The best order of 6 unequal parallel dipoles in a quartic well

6 classical particles move on the x axis: 3 of kind A (moment q = 1, trap energy 0.25x⁴) and 3 of kind B (moment q = 3, trap energy 0.75x⁴). A pair at distance r adds qq′/r³. Find the order in the ground state, and enclose its energy E₀.

Bounds, including the cost of other orders, are rounded outwards (lower ones down, upper ones up), and the closest rival's energy down and its slack up. Percentages come from the printed bounds.

In a fixed order each pair energy is convex in x′ − x, so it lies above its tangent at trial positions, a constant force 3qq′/r⁴. The particles then decouple. With G the net force on one from the others, minimizing qx⁴/4 − Gx gives E ≥ E_trial − Σ [qx⁴/4 − Gx + ¾(G⁴/q)^(1/3)] for that whole order. Take AABBBA at −2.397, −1.691, −0.828, 0.277, 1.379, 2.314. For each later particle, a row gives the distance, the pair energy and the force on that particle.
A₁ | 0.706, 2.84175, 12.075 | 1.569, 0.7767, 1.485 | 2.674, 0.15691, 0.176 | 3.776, 0.05572, 0.044 | 4.711, 0.00956, 0.006
A₂ | 0.863, 4.66755, 16.226 | 1.968, 0.39359, 0.6 | 3.07, 0.10368, 0.101 | 4.005, 0.01557, 0.012
B₃ | 1.105, 6.67046, 18.11 | 2.207, 0.83721, 1.138 | 3.142, 0.09672, 0.092
B₄ | 1.102, 6.72508, 18.308 | 2.037, 0.35493, 0.523
B₅ | 0.935, 3.67017, 11.776
particle | G | qx³ | slack
A₁ | −13.786 | −13.772 | 5.5×10⁻⁶
A₂ | −4.864 | −4.835 | 4.8×10⁻⁵
B₃ | −1.629 | −1.703 | 0.00045
B₄ | 0.055 | 0.064 | 5.7×10⁻⁵
B₅ | 7.815 | 7.867 | 7.9×10⁻⁵
A₆ | 12.409 | 12.391 | 1.1×10⁻⁵
The rows' pair energies sum to 3.84064 + 5.18039 + 7.60439 + 7.08001 + 3.67017, and the trap adds 20.53420. The minimum for AABBBA is therefore in [47.9091, 47.9099].

trial for AABBBA | lower | upper | gap/E₀
equal spacing 0.9 from −2.45, matched to the equilibrium | 4 | 55 | 106%
equilibrium rounded to 0.1 | 46.4 | 48.1 | 3.5%
equilibrium rounded to 0.01 | 47.57 | 47.92 | 0.73%
equilibrium rounded to 0.001 | 47.90917 | 47.90981 | 0.0013%

The closest rival, ABABBA, taken at −2.33, −1.401, −0.545, 0.314, 1.403, 2.332, has the unbalanced forces 0.034, −0.034, 0.022, 0.002, −0.062, 0.04, so it can't go below its energy less its slack, 48.023 − 0.001 = 48.022. Certifying all 10 orders (up to reflection) at their equilibria, in interval arithmetic, took 0.01 s.
rank | order | spacings | E, at least
1 | AABBBA | 0.71, 0.86, 1.10, 1.10, 0.94 | 47.90978
2 | ABABBA | 0.93, 0.86, 0.86, 1.09, 0.93 | 48.023
3 | AABABB | 0.70, 0.85, 0.85, 0.85, 1.09 | 50.34
4 | AABBAB | 0.70, 0.85, 1.08, 0.85, 0.85 | 50.42
5 | ABABAB | 0.92, 0.84, 0.84, 0.84, 0.85 | 50.67
6 | AAABBB | 0.69, 0.65, 0.84, 1.08, 1.09 | 51.11
7 | ABAABB | 0.91, 0.83, 0.64, 0.83, 1.08 | 51.19
8 | ABBAAB | 0.92, 1.07, 0.83, 0.64, 0.84 | 51.24
9 | BAABAB | 0.82, 0.63, 0.82, 0.82, 0.83 | 54.15
10 | BAAABB | 0.82, 0.62, 0.62, 0.81, 1.06 | 54.87
The first equilibrium's energy is at most 47.90979. So 47.90978 ≤ E₀ ≤ 47.90979, and the ground state is AABBBA. Any inequivalent order costs at least 0.11 more, about 0.23% of E₀.